Cluster expansion of a lattice gas on the sodalite net: how to share the energy among clusters

The infinite sodalite net has sites (2,1,0), (1,2,0), (2,0,1), (0,2,1), (1,0,2), (0,1,2), repeated with periods (2,2,2), (2,−2,2) and (−2,2,2), with metric R² = x² + y² + z². Each site has an occupation n = 0 or 1, and H = Σ V nᵢnⱼ + Σ W nᵢnⱼnₖ − Σ μ nᵢ, counting each pair once, with couplings labelled by symmetry class. W₁ acts on every image of the right triangle (2,−1,0), (2,1,0), (2,0,1) (2 per site). W₂ acts on every image of the triangle (2,1,0), (1,2,0), (2,0,1) (4 per site).

class | R² | example | pairs per site
1 | 2 | (2,1,0) to (1,2,0) | 2

Bound the ground-state energy per site, E₀, for (V₁, W₁, W₂, μ) = (4, 1, 1, 18), (3, 1, 1, 21) and (12, 5, 2, 73).

With spatial averages θ = ⟨n⟩, P = ⟨nᵢnⱼ⟩ and T = ⟨nᵢnⱼnₖ⟩, the energy per site is E = 2V₁P₁ + 2W₁T₁ + 4W₂T₂ − μθ. If a cluster's energy ε averages to E over its symmetry images, then E₀ ≥ min ε. Equal shares divide each coefficient by the number of such terms in the cluster. Optimized shares, from a linear program, move weight between terms that are congruent under the lattice's symmetries. Consistent marginals also allow differences of congruent products that are not in H, which average to zero too. Every bound is checked exactly on all states. The clusters need not be nested, and a site's letter also stands for its value.

sites | cluster | terms in θ, P₁, T₁, T₂ | states up to symmetry
5 | a (2,0,−1), b (2,1,0), c (1,2,0), d (3,2,0), e (2,0,1) | 5, 4, 2, 4 | 12
7 | a (2,0,−1), b (2,−1,0), c (2,1,0), d (1,2,0), e (3,2,0), f (2,3,0), g (2,0,1) | 7, 8, 8, 4 | 42
8 | a (1,0,−2), b (2,0,−1), c (1,−2,0), d (2,−1,0), e (2,1,0), f (1,2,0), g (2,0,1), k (1,0,2) | 8, 8, 4, 8 | 55
12 | a (1,0,−2), b (3,0,−2), c (2,0,−1), d (1,−2,0), e (3,−2,0), f (2,−1,0), g (2,1,0), k (1,2,0), l (3,2,0), m (2,0,1), o (1,0,2), p (3,0,2) | 12, 12, 8, 16 | 378
13 | a (1,−2,0), b (3,−2,0), c (2,−1,0), d (2,1,0), e (1,2,0), f (3,2,0), g (2,0,1), k (0,−1,2), l (4,−1,2), m (1,0,2), o (3,0,2), p (0,1,2), r (4,1,2) | 13, 12, 6, 12 | 1140

The 7-site cluster can be checked by hand. The table below lists its states up to symmetry, with their sums of the terms in θ, P₁, T₁, T₂, and their energies.
For (4, 1, 1, 18), equal shares for (θ, P₁, T₁, T₂) are (−18/7, 1, 1/4, 1), which gives ε₁ ≥ −153/14. Adding (9/28)(a + d + e + g) − (9/7)c + (9/56)(ab + bg + df + ef) − (9/56)(ac + cd + ce + cg), which averages to 0, gives ε₁′ ≥ −9.
For (3, 1, 1, 21), equal shares are (−3, 3/4, 1/4, 1), which gives ε₂ ≥ −29/2. Adding (1/6)(a + d + e + g) − (2/3)c + (3/8)(ab + bg + df + ef) − (3/8)(ac + cd + ce + cg) + (1/2)(abg + def) − (1/4)(abc + bcg + cdf + cef), which averages to 0, gives ε₂′ ≥ −34/3.
For (12, 5, 2, 73), equal shares are (−73/7, 3, 5/4, 2), which gives ε₃ ≥ −673/14. Adding (71/84)(a + d + e + g) − (71/21)c + (61/56)(ab + bg + df + ef) − (61/56)(ac + cd + ce + cg) + (abg + def) − (1/2)(abc + bcg + cdf + cef), which averages to 0, gives ε₃′ ≥ −115/3.

abcdefg | sums of its terms | 28ε₁ | 56ε₁′ | 4ε₂ | 24ε₂′ | 28ε₃ | 168ε₃′
0000000 | 0, 0, 0, 0 | 0 | 0 | 0 | 0 | 0 | 0
0000001 | 1, 0, 0, 0 | −72 | −126 | −12 | −68 | −292 | −1610
0000010 | 1, 0, 0, 0 | −72 | −144 | −12 | −72 | −292 | −1752
0000011 | 2, 0, 0, 0 | −144 | −270 | −24 | −140 | −584 | −3362
0000101 | 2, 0, 0, 0 | −144 | −252 | −24 | −136 | −584 | −3220
0000110 | 2, 1, 0, 0 | −116 | −205 | −21 | −113 | −500 | −2675
0000111 | 3, 1, 0, 0 | −188 | −331 | −33 | −181 | −792 | −4285
0001100 | 2, 0, 0, 0 | −144 | −252 | −24 | −136 | −584 | −3220
0001101 | 3, 0, 0, 0 | −216 | −378 | −36 | −204 | −876 | −4830
0001110 | 3, 2, 1, 0 | −153 | −252 | −29 | −136 | −673 | −3220
0001111 | 4, 2, 1, 0 | −225 | −378 | −41 | −204 | −965 | −4830
0010000 | 1, 0, 0, 0 | −72 | −216 | −12 | −88 | −292 | −2320
0010001 | 2, 1, 0, 0 | −116 | −295 | −21 | −147 | −500 | −3609
0010010 | 2, 0, 0, 0 | −144 | −360 | −24 | −160 | −584 | −4072
0010011 | 3, 1, 0, 0 | −188 | −439 | −33 | −219 | −792 | −5361
0010101 | 3, 2, 0, 1 | −132 | −318 | −26 | −182 | −652 | −4562
0010110 | 3, 2, 1, 0 | −153 | −360 | −29 | −192 | −673 | −4548
0010111 | 4, 3, 1, 1 | −169 | −383 | −34 | −227 | −825 | −5501
0011100 | 3, 2, 1, 0 | −153 | −360 | −29 | −200 | −673 | −4688
0011101 | 4, 3, 1, 2 | −141 | −327 | −30 | −211 | −769 | −5305
0011110 | 4, 4, 4, 0 | −148 | −332 | −32 | −200 | −692 | −4436
0011111 | 5, 5, 4, 2 | −136 | −299 | −33 | −211 | −788 | −5053
0100010 | 2, 0, 0, 0 | −144 | −288 | −24 | −144 | −584 | −3504
0100011 | 3, 1, 0, 0 | −188 | −349 | −33 | −185 | −792 | −4427
0100111 | 4, 2, 0, 0 | −232 | −410 | −42 | −226 | −1000 | −5350
0101100 | 3, 0, 0, 0 | −216 | −396 | −36 | −208 | −876 | −4972
0101101 | 4, 1, 0, 0 | −260 | −457 | −45 | −249 | −1084 | −5895
0101110 | 4, 2, 1, 0 | −225 | −396 | −41 | −208 | −965 | −4972
0101111 | 5, 3, 1, 0 | −269 | −457 | −50 | −249 | −1173 | −5895
0110010 | 3, 0, 0, 0 | −216 | −504 | −36 | −232 | −876 | −5824
0110011 | 4, 2, 1, 0 | −225 | −504 | −41 | −264 | −965 | −6300
0110111 | 5, 4, 2, 1 | −206 | −448 | −42 | −272 | −998 | −6440
0111100 | 4, 2, 1, 0 | −225 | −504 | −41 | −272 | −965 | −6440
0111101 | 5, 4, 2, 2 | −178 | −392 | −38 | −256 | −942 | −6244
0111110 | 5, 4, 4, 0 | −220 | −476 | −44 | −272 | −984 | −6188
0111111 | 6, 6, 5, 2 | −173 | −364 | −41 | −256 | −961 | −5992
1001101 | 4, 0, 0, 0 | −288 | −504 | −48 | −272 | −1168 | −6440
1001111 | 5, 2, 1, 0 | −297 | −504 | −53 | −272 | −1257 | −6440
1011101 | 5, 4, 2, 4 | −122 | −280 | −30 | −216 | −830 | −5712
1011111 | 6, 6, 5, 4 | −117 | −252 | −33 | −216 | −849 | −5460
1101111 | 6, 4, 2, 0 | −306 | −504 | −58 | −272 | −1346 | −6440
1111111 | 7, 8, 8, 4 | −112 | −224 | −36 | −216 | −868 | −5208

For (4, 1, 1, 18), take particles only at (1,2,0), (3,2,0), (2,0,1), (0,1,2), (0,3,2), (2,0,3), with periods (4,0,0), (0,4,0), (0,0,4) (12-site cell, space group Pm-3n). Its moments (θ, P₁, T₁, T₂) are (1/2, 0, 0, 0), so E₀ ≤ −9. The table gives a lowest state of each cluster under equal shares, and its lower bounds. Gaps, in brackets, are relative to the ordering energy (a uniformly random configuration’s energy minus this one’s), −25/4 + 9 = 11/4. Consistent marginals gain nothing over optimized shares on these clusters.

sites | lowest state | equal | optimized
5 | 10111 | −72/5 (196%) | −64/7 (5.2%)
7 | 1101111 | −153/14 (70%) | −9
8 | 10111101 | −23/2 (91%) | −9
12 | 110110011011 | −12 (109%) | −9
13 | 1100111110011 | −162/13 (126%) | −64/7 (5.2%)

So E₀ = −9. On 5 sites equal shares pick 10111, which, averaged over the cluster's symmetries, gives ⟨b⟩ = 0 but ⟨a⟩ = 1, although these are congruent.

For (3, 1, 1, 21), take vacancies only where y ≡ 1 mod 2 (6-site cell, space group I4/mmm). Its moments are (2/3, 1/3, 1/3, 0), so E₀ ≤ −34/3. Gaps, in brackets, are relative to the ordering energy, −33/4 + 34/3 = 37/12. Consistent marginals gain nothing over optimized shares on these clusters.

sites | lowest state | equal | optimized
5 | 10111 | −84/5 (177%) | −34/3
7 | 1101111 | −29/2 (103%) | −34/3
8 | 10111101 | −57/4 (95%) | −91/8 (1.4%)
12 | 110111111011 | −15 (119%) | −34/3
13 | 1100111110011 | −189/13 (104%) | −34/3

So E₀ = −34/3.

For (12, 5, 2, 73), take vacancies only where 3x + z ≡ 1, 7 mod 8 (12-site cell, space group Cmce). Its moments are (2/3, 1/3, 1/6, 1/12), so E₀ ≤ −115/3. Gaps, in brackets, are relative to the ordering energy, −113/4 + 115/3 = 121/12. Consistent marginals gain nothing over optimized shares on these clusters.

sites | lowest state | equal | optimized
5 | 10111 | −292/5 (199%) | −118/3 (9.9%)
7 | 1101111 | −673/14 (97%) | −115/3
8 | 10111101 | −195/4 (103%) | −307/8 (0.41%)
12 | 110111111011 | −151/3 (119%) | −115/3
13 | 1100111110011 | −657/13 (121%) | −118/3 (9.9%)

So E₀ = −115/3.

The linear programs for the two largest clusters took 0.1 s on 12 sites and 0.4 s on 13 sites.